Second-order bounds on the number of promoted electrons in formaldehyde oxide

Formaldehyde oxide, H₂COO, has a symmetric H₂C–O unit in the yz plane, with z pointing from C to O, and O′ turned about z by τ from the +y side. It has C–H = 1.09 Å, C–O = 1.26 Å, O–O′ = 1.32 Å, ∠HCO = 117°, ∠COO′ = 120° and τ = 0°. Ĥ is the Coulomb Hamiltonian of 14 electrons (10 more are frozen) in 10 orbitals: 6a′² 7a′² 8a′² 1a″² 9a′² 10a′² 2a″² of Hartree–Fock (RHF) in cc-pVDZ, and the lowest 3 of the 5 virtual combinations closest to the STO-3G space. Its rounded integrals define a finite-basis problem, not the continuum one. Energies are in Eh, with totals counted from E(RHF) = −188.565 Eh. The Fock levels are 6a′ −0.912 (38% on C), 7a′ −0.767 (38% on O), 8a′ −0.711 (30% on O′), 1a″ −0.670 (65% on O), 9a′ −0.577 (37% on O), 10a′ −0.408 (89% on O′), 2a″ −0.375 (76% on O′), 3a″ 0.139 (62% on C), 11a′ 0.467 (50% on O′) and 12a′ 0.499 (55% on H). Percentages are uncertified weights of orbitals on sets of like atoms and, below, of vectors in excitations i → a of the RHF determinant (only the largest are listed).

ψ is the lowest of 2528 ¹A′ states (in Cs), and A is the number of promoted electrons, the total occupation of the orbitals that RHF leaves empty. Operators are projected on these states. Enclose ⟨A⟩ in ψ with a width quadratic in the error of the trial states φ: configuration interaction truncated by excitation rank. A sharp floor under the second level may be used. Bounds are rounded outwards. Widths are taken from the printed bounds; other table entries, intermediate steps and diagnostics use unrounded values.

As exceptions, shares of the width and ratios quoted in the text come from the printed numbers. The bound s on the sine of φ's angle to ψ is rounded up.

The one-electron matrix of A has the rounded eigenvalues 0 (×7), 1 (×3). Filling the unrounded ones from either end with 7 pairs gives A₋ = 0 ≤ A ≤ A₊ = 6. The second ¹A′ level (72% 2a″ → 3a″), rounded down, is β = 0.155. A verified Cholesky factorization of Ĥ − β plus a rank-one term proves that only ψ lies below it (this step needs the whole matrix, and is not timed below). Let E and a be the means in φ, r = (Ĥ − E)φ, σ = ‖r‖ and f = (A − a)φ. By Temple and Eckart, the sine of φ's angle to ψ is at most s = σ/√(σ² + (β − E)²).

For x ⊥ φ, subtracting [Ĥ, |x⟩⟨φ| − |φ⟩⟨x|] from A leaves ⟨A⟩ unchanged since ψ is an eigenstate (the hypervirial theorem). In φ, the mean becomes a′ = a − 2⟨r, x⟩ and the spread ρ = ‖f − Kx‖, where K is Ĥ − E projected off φ. Splitting ψ along and across φ then puts ⟨A⟩ between a′ ∓ 2sρ + s²(A∓ − a′ ∓ 2σ‖x‖), and solving Kx ≈ f removes the term linear in s.

CISDTQ has E = −0.0810 and σ = 0.01418, so s = 0.01418/√(0.01418² + 0.2360²) ≈ 0.0600. It has a = 0.1848, ‖f‖ = 0.5748 and ⟨r, f⟩ = 0. On f, K has mean 0.94025 and root mean square 1.0904, so the best multiple is x = (0.94025/1.0904²) f = 0.791 f, with ρ = 0.5748×√(1 − (0.94025/1.0904)²) ≈ 0.291. With x minimizing ρ among m vectors f, Kf, …:
m | ms | ρ | ‖x‖ | a′ | 2sρ | lower | upper
0 | – | 0.575 | 0 | 0.1848 | 0.0689 | 0.11 | 0.28
1 | 23 | 0.291 | 0.455 | 0.1848 | 0.0349 | 0.149 | 0.241
2 | 51 | 0.191 | 0.684 | 0.1857 | 0.0229 | 0.162 | 0.230
4 | 89 | 0.107 | 0.903 | 0.1851 | 0.0128 | 0.171 | 0.219
8 | 140 | 0.0328 | 1.12 | 0.1853 | 0.00394 | 0.180 | 0.211
16 | 210 | 0.000381 | 1.17 | 0.1853 | 4.57×10⁻⁵ | 0.184 | 0.207
32 | 350 | 1.66×10⁻⁷ | 1.17 | 0.1853 | 1.99×10⁻⁸ | 0.184 | 0.207

At m = 16 the bounds are 0.1853 − 4.57×10⁻⁵ − 0.00360×(0.185 + 0.033) and 0.1853 + 4.57×10⁻⁵ + 0.00360×(5.815 + 0.033). The two terms in ρ are then 0.40% of the width, against 81% at m = 0. The last x is 38% 2a″ → 3a″, 28% 2a″² → 3a″² and 8.2% 1a″ 2a″ → 3a″², and its largest contributions to a′ − a are 3.6×10⁻⁵ (8a′² 9a′ 2a″² → 3a″² 11a′ 12a′²), 3.5×10⁻⁵ (6a′² 9a′ 2a″² → 3a″² 11a′ 12a′²) and 3.1×10⁻⁵ (8a′ 9a′² 2a″² → 3a″² 11a′ 12a′²).

Diagonalization gives 0.1854, from which these errors are counted. Each row uses the first m within 15% of its best width, and the last column divides its width by 0.185, the distance from RHF's 0 to the uncertified true 0.185 (A₋ or A₊ marks a bound no better than that):
φ | dimension | σ | s | error of a | of the last a′ | width at m = 0 | m used | lower | upper | relative width
RHF | 1 | 0.307 | 0.893 | −0.19 | −0.19 | 4.8 | 0 | A₋ | 4.8 | 26
CISD | 136 | 0.106 | 0.418 | −0.035 | −0.010 | 1.6 | 4 | A₋ | 1.3 | 7.0
CISDT | 604 | 0.0713 | 0.292 | −0.011 | −0.0032 | 1.0 | 8 | 0.13 | 0.71 | 3.1
CISDTQ | 1528 | 0.0142 | 0.0600 | −0.00051 | −7.8×10⁻⁵ | 0.17 | 16 | 0.184 | 0.207 | 0.12
CISDTQ5 | 2268 | 0.00534 | 0.0227 | −5.2×10⁻⁵ | −9.4×10⁻⁶ | 0.056 | 16 | 0.1852 | 0.1884 | 0.017

For RHF the commutator gains less than 15%. From CISD to CISDTQ5, s falls 18-fold, the plain width 29-fold and the corrected one 410-fold. Every other configuration has A ≥ 1, so the RHF determinant has a weight of at least 0.8116 in ψ. The largest changes of occupation from RHF are 1a″ −0.041, 9a′ −0.017, 2a″ −0.097, 3a″ +0.139 and 11a′ +0.030 (uncertified).

Changing O–O′ from 1.32 Å, with new orbitals, CISDTQ5 gives:
O–O′ | RHF | range | s | m | ρ | a′ | lower | upper
1.10 Å | 0 | [0, 6] | 0.022 | 16 | 0.00075 | 0.1795 | 0.1793 | 0.1822
1.50 Å | 0 | [0, 6] | 0.039 | 16 | 0.00076 | 0.2013 | 0.2008 | 0.2102
1.80 Å | 0 | [0, 6] | 0.14 | 16 | 0.0049 | 0.22 | 0.21 | 0.34
2.10 Å | 0 | [0, 6] | 0.53 | 8 | 0.040 | 0.3 | 0.1 | 2.0

So ⟨A⟩ rises at each step up to 1.50 Å.